A waveguide of width 4 with one bulge

x | 0 | 2 | 6 | 12 | 14 | 16 | 20 | 23 | 29
ceiling | 4 | 2 | 2 | 3 | 6 | 3 | 1 | −1 | 0
floor | 0 | −1 | −2 | −2 | −2 | −3 | −4 | −5 | −4

Two hard walls run straight between these heights, and level beyond them. Bound the eigenvalues λₙ of −∇² below the continuum.

Bounds are rounded outwards (lower ones down, upper ones up), and all levels with the potential V are rounded down. Gaps and percentages come from the printed numbers.

The continuum's edge is π²/16 = 0.6168503. A cross-section of width w costs at least V = π²/w², so the lowest level of −f″ + Vf is a lower bound. Trial states f(x) times the local transverse ground state instead see W = V + (π²(a² + ab + b²)/3 + (a − b)²/4)/w², where a and b are the floor's and ceiling's slopes. So every level of −f″ + Wf is an upper bound (Born–Huang).

x | w | a, b | Ww²
0 to 2 | 4 to 3 | −1/2, −1 | 19π²/12 + 1/16 = 15.69
2 to 6 | 3 to 4 | −1/4, 0 | 49π²/48 + 1/64 = 10.09
6 to 12 | 4 to 5 | 0, 1/6 | 109π²/108 + 1/144 = 9.968
12 to 14 | 5 to 8 | 0, 3/2 | 7π²/4 + 9/16 = 17.83
14 to 16 | 8 to 6 | −1/2, −3/2 | 25π²/12 + 1/4 = 20.81
16 to 20 | 6 to 5 | −1/4, −1/2 | 55π²/48 + 1/64 = 11.32
20 to 23 | 5 to 4 | −1/3, −2/3 | 34π²/27 + 1/36 = 12.46
23 to 29 | 4 | 1/6, 1/6 | 37π²/36 = 10.14

At the energy edge − κ², the solution that decays on the left starts with f′/f = κ. By Sturm, a level lies lower exactly if f has a node or ends with f′/f < −κ. In unit steps, integrate with each step's least V at κ = 0.58, and with its largest W at κ = 0.35. The integration carries unrounded values.

to x | w there | least V | f′/f | largest W | f′/f
1 | 7/2 | 0.617 | 0.580 | 1.281 | 0.765
2 | 3 | 0.806 | 0.688 | 1.743 | 1.074
3 | 13/4 | 0.934 | 0.783 | 1.121 | 0.842
4 | 7/2 | 0.806 | 0.738 | 0.955 | 0.718
5 | 15/4 | 0.702 | 0.672 | 0.824 | 0.616
6 | 4 | 0.617 | 0.607 | 0.718 | 0.523
7 | 25/6 | 0.568 | 0.560 | 0.623 | 0.431
8 | 13/3 | 0.526 | 0.518 | 0.574 | 0.358
9 | 9/2 | 0.487 | 0.479 | 0.531 | 0.291
10 | 14/3 | 0.453 | 0.442 | 0.492 | 0.224
11 | 29/6 | 0.422 | 0.406 | 0.458 | 0.152
12 | 5 | 0.395 | 0.371 | 0.427 | 0.072
13 | 13/2 | 0.234 | 0.235 | 0.713 | 0.259
14 | 8 | 0.154 | 0.083 | 0.422 | 0.146
15 | 7 | 0.154 | −0.045 | 0.425 | 0.065
16 | 6 | 0.201 | −0.132 | 0.578 | 0.138
17 | 23/4 | 0.274 | −0.160 | 0.343 | −0.019
18 | 11/2 | 0.299 | −0.169 | 0.374 | −0.147
19 | 21/4 | 0.326 | −0.148 | 0.411 | −0.275
20 | 5 | 0.358 | −0.085 | 0.453 | −0.439
21 | 14/3 | 0.395 | 0.027 | 0.572 | −0.637
22 | 13/3 | 0.453 | 0.186 | 0.663 | −1.200
23 | 4 | 0.526 | 0.352 | 0.779 | node
24 | 4 | 0.617 | 0.497 | 0.634 | –
25 | 4 | 0.617 | 0.553 | 0.634 | –
26 | 4 | 0.617 | 0.571 | 0.634 | –
27 | 4 | 0.617 | 0.577 | 0.634 | –
28 | 4 | 0.617 | 0.579 | 0.634 | –
29 | 4 | 0.617 | 0.580 | 0.634 | –

The first ends above −0.58 with no node, so no level is below 0.2804. The second has a node, so λ₁ ≤ 0.4944. These and finer steps give these levels, where with V only the first is a bound:

step | levels with V | with W
1 | 0.2886, 0.4715, 0.5936 | 0.4905, 0.5930
1/4 | 0.3076, 0.4892, 0.60826 | 0.4557, 0.5689
1/32 | 0.3139, 0.4947, 0.61213 | 0.4459, 0.5619

Cutting off a lead 1.5 widths down with a Robin wall of coefficient κ leaves a tail that costs at least its threshold minus κ². So λₙ is at least the smaller of that and the cut region's n-th level, which finite elements bound by Lehmann–Goerisch. The same functions, with tails that decay at the rate κ, give upper bounds. Binding is the edge minus the upper bound.

n | κ | lower | upper | binding/edge | gap/binding
1 | 0.4891 | 0.377528 | 0.377531 | 38.8% | 0.0013%
2 | 0.2891 | 0.533233 | 0.533236 | 13.6% | 0.0036%

Neumann cuts at x = 0 and 29 leave level 3 at or above 0.6360, so exactly two levels lie below the edge. Of the binding energies of the first two, in steps of 1/32, V gives 127% and 146%, and W gives 71% and 66%. The stepped V also has one spurious level.